A spin glass with local fields on the kagome lattice, repeating every 27 sites

The infinite kagome lattice consists of the integer points (x, y) with x and y not both even, with metric R² = x² + xy + y². Spins σ = ±1 have H = −Σ J σσ′ − Σ η σ, with bonds on the pairs at R² = 1. The couplings have periods (6,0) and (0,6). A cell's sites are a (1,0), b (3,0), c (5,0), d (0,1), e (1,1), f (2,1), g (3,1), h (4,1), i (5,1), j (1,2), k (3,2), l (5,2), m (0,3), n (1,3), o (2,3), p (3,3), q (4,3), r (5,3), s (1,4), t (3,4), u (5,4), v (0,5), w (1,5), x (2,5), y (3,5), z (4,5), A (5,5). Two letters name a bond, which may cross into the next cell. Unless listed, J = 1 and η = 0.

Sample 1: J = −1 on bg, cv, ef, mn, pq, qt, uz, vA, wx; η = −1 on d, e, q; η = 1 on c, f, h, p, w, x; η = −2 on g, t, y; η = 2 on b, i.
Sample 2: J = −1 on hk, lr, uz; η = −1 on c, h, n, u, v; η = 1 on k, q; η = −2 on a; η = 2 on p, t.
Sample 3: J = −1 on bg, di, ej, ko, mr, mu, qr, yz; η = −1 on k, t; η = 1 on c, r; η = −2 on i, u; η = 2 on a, b, n, A.
Sample 4: J = −1 on bg, ef, ej, gh, hk; η = −1 on h, s, z; η = 1 on k; η = 2 on e, r, w.

Bound each sample's ground-state energy per cell, E₀, over all configurations of the infinite lattice.

Per cell, E = −S + 2W, where S is the sum of the strengths |J| and |η|, and W is that sum over the broken (positive) terms. A loop with a negative product of J, or a path [a…b] with a negative product of J and its two end fields, must break one of these terms. If such loops and paths are weighted so that those through each term add to at most its strength, their total weight is at most W. Those tried here repeat no letter, paths have at most 6 terms, and loops must close in the infinite lattice.

Sample 1 has S = 73. Its shortest candidates have 3 terms ([by], [di], [fg], [gh], [pt], [qt], [tx], [wx], [xy], awx, bfg, efj, jmn, uzA), and the best weights give W ≥ 11. Breaking aw, by, di, ef, fg, gh, jm, pt, qt, uz, x in every cell (a single letter is a field) would pay for these, but gives [bzy] no break. Allowing up to 4, 5, 6 terms (43, 102, 243 candidates) gives 14, 14, 15.
The certificate puts weight 1 on bfg, efj, jmn, uzA, [by], [bzy]; 1/2 on awx, [di], [gh], [qt], [tx], [eax], [gkp], [gkh], [ghi], [qpt], [dlqt], [edli], adicvw, hilqpk, optxws, [cvsop], [cAvsw], [icAvw]. So E₀ ≥ −73 + 2·15 = −43.
Setting σ = +1 only on b, c, f, h, i, j, l, m, q, r, u, A breaks by, bz, di, dl, ej, fg, gh, hk, jn, wx, zA, p, q, w, x, so W = 15 and E₀ = −43. The shortest loops and paths proved 73% of W. A ground state can break terms with spare strength only at zero density, and here these are ad, ae, ch, de, ko, lr, mr, mu, no, ns, qr, ru, ty, xy, f.

Sample 2 has S = 67. Its shortest candidates have 3 terms (ghk, lqr, uzA), and the best weights give W ≥ 3. Breaking gh, lq, uz in every cell would pay for these, but gives [axt] no break. Allowing up to 4, 5, 6 terms (8, 33, 122 candidates) gives 5, 8, 9.
The certificate puts weight 1 on ghk, uzA, [kon], [qru], [axyt], [awxt], [posv], dejmrl, [hilqp]. So E₀ ≥ −67 + 2·9 = −49.
Setting σ = −1 on the whole cell breaks hk, lr, uz, k, p, q, t, so W = 9 and E₀ = −49. The shortest loops and paths proved 33% of W.

Sample 3 has S = 70. Its shortest candidates have 3 terms ([ci], [ru], [uA], bfg, byz, dil, efj, kop, lqr), and the best weights give W ≥ 9. Breaking bf, by, ci, di, ef, ko, lq, ru, uA in every cell would pay for these, but gives [axt] no break. Allowing up to 4, 5, 6 terms (20, 46, 137 candidates) gives 11, 11, 12.
The certificate puts weight 1 on bfg, byz, dil, efj, kop, lqr, [ci], [ru], [axt], [uzA], [khcA], mnsvAu. So E₀ ≥ −70 + 2·12 = −46.
Setting σ = −1 only on g, h, i, k, r, u, z breaks bz, ch, ci, ej, fg, il, kp, lr, uA, zA, r, t, so W = 12 and E₀ = −46. The shortest loops and paths proved 75% of W.

Sample 4 has S = 64. Its shortest candidates have 3 terms ([sw], bfg), and the best weights give W ≥ 2. Breaking bf, sw in every cell would pay for these, but gives [kos] no break. Allowing up to 4, 5, 6 terms (5, 20, 71 candidates) gives 3, 5, 7.
The certificate puts weight 1 on bfg, [sw], [ruz], [hcvw], hilqpk, [ejnok], [efjmr]. So E₀ ≥ −64 + 2·7 = −50.
Setting σ = −1 only on h breaks bg, ch, ef, ej, hi, s, z, so W = 7 and E₀ = −50. The shortest loops and paths proved 29% of W.

All this took 1 s, with the cell's loops and paths already listed.